Rydberg blockade on a 14-site patch of the triangular lattice, at detuning Δ = 1.5

14 atoms sit on a triangular grid of spacing 1 (dots are empty):
 .   1   2   .
   3   4   5
 6   7   8   9
  10  11  12
 .  13  14   .
A radius of 1.3 blockades 29 pairs. No such pair may be doubly excited. In units of half the Rabi frequency, H = −Σ σˣᵢ − Δk on the allowed configurations, where k counts excited atoms and Δ = 1.5. Bound the lowest energy E₀.

Bounds, including those on Hψ/ψ, ⟨k⟩ and the cliques' levels, are rounded outwards (lower ones down, upper ones up). Widths come from the printed bounds.

Keeping the blockade only inside the cliques {1,2,4}, {3,6,7}, {5,8,9}, {10,11,13}, {12,14} enlarges the space, which can only lower the energy. Each clique is then a superatom whose drive grows as √size, with lowest level −(1.5 + √(2.25 + 4×3))/2 > −2.638 and −(1.5 + √(2.25 + 4×2))/2 > −2.351, so E₀ ≥ −4×2.638 − 2.351 = −12.903.

Off-diagonal elements are ≤ 0, so E₀ ≥ min Hψ/ψ for any ψ > 0 (Barta). The N(k) configurations with k excitations leave at most F(k) atoms free to be excited. Take ψ = 0.92ᵏ. Then Hψ/ψ (last column) is lowest for an excited set that leaves the most free:
k | N | such a set | its free atoms | F | −k/0.92 − 1.5k − 0.92F ≥
0 | 1 | {} | {1…14} | 14 | −12.88
1 | 14 | {1} | {5…14} | 10 | −11.79
2 | 62 | {1,5} | {6,7,10…14} | 7 | −11.62
3 | 102 | {1,5,6} | {11,12,13,14} | 4 | −11.45
4 | 54 | {1,5,12,13} | {6,7} | 2 | −12.19
5 | 4 | {1,5,6,12,13} | {} | 0 | −12.94
So this ψ gives E₀ ≥ −12.94. From above, ψ = 1ᵏ weights the rows by N×1ᵏ ≈ 1, 14, 62, 102, 54, 4. The unrounded weights give ⟨k⟩ ≥ 2.869, so E₀ ≤ −(1.5 + 2/1)⟨k⟩ ≤ −10.04.

Now let ψ be any function of k. Barta gives E₀ ≥ −11.94 if every ratio r(k) = ψ(k+1)/ψ(k) has F(k)r(k) ≤ 11.94 − 1.5k − k/r(k−1). Rounding each down:
  r(0) = 11.94/14 → 0.8528
  r(1) = (11.94 − 1.5 − 1/0.8528)/10 → 0.9267
  r(2) = (11.94 − 3 − 2/0.9267)/7 → 0.9688
  r(3) = (11.94 − 4.5 − 3/0.9688)/4 → 1.0858
  r(4) = (11.94 − 6 − 4/1.0858)/2 → 1.128
and finally 11.94 − 7.5 − 5/1.128 ≈ 0.0074 ≥ 0. This is a tridiagonal eigenproblem with squared off-diagonals (k+1)F(k) = 14, 20, 21, 16, 10. Rayleigh's upper bound replaces F(k) by its mean (k+1)N(k+1)/N(k), giving 14, 2²×62/14 ≈ 17.7, 3²×102/62 ≈ 14.8, 4²×54/102 ≈ 8.47, 5²×4/54 ≈ 1.85.

Or each excited atom brings its own factor:
atoms | neighbours | factor | true occupation ≈
1, 2, 13, 14 | 1: {2,3,4} | 1.04 | 0.35
6, 9 | 6: {3,7,10} | 0.81 | 0.22
3, 5, 10, 12 | 3: {1,4,6,7} | 1.04 | 0.33
4, 11 | 4: {1,2,3,5,7,8} | 0.49 | 0.01
7, 8 | 7: {3,4,6,8,10,11} | 0.81 | 0.15
Of the 237 configurations, none is worse than the first of these three:
  {1,5,7,12,13} excited, none free: −7.5 − 4/1.04 − 1/0.81 ≥ −12.581
  {1,5,6,12,13} excited, none free: −7.5 − 4/1.04 − 1/0.81 ≥ −12.581
  {4,6,9,11} excited, none free: −6 − 2/0.49 − 2/0.81 ≥ −12.551
So E₀ ≥ −12.581, against −12.94 with one factor.

Barta's and Rayleigh's bounds, each optimized separately, with parameters counted after symmetry and widths relative to the 3.0925 that driving provably gains below −7.5:
  ψ(k), from the two tridiagonal eigenvalues (5 parameters): [−11.9386, −10.1308], 58%
  a factor per excited atom (5 parameters): [−12.5667, −10.2357], 75%
  × a function of k (9 parameters): [−11.4835, −10.3011], 38%
  × a factor per free atom (14 parameters): [−10.9085, −10.4951], 13%
  × pair factors at distance 2 in the blockade graph (22 parameters): [−10.8188, −10.5186], 9.7%
  eigenvector (all 237 configurations): [−10.5926, −10.5925]

Eigenvectors also give E₀ ≥ −9.7719 at Δ = 1.25 and −11.501 at 1.75. By concavity in Δ, the ground state's ⟨k⟩ lies between 4(10.5925 − 9.7719) = 3.2824 and 4(11.501 − 10.5925) = 3.634.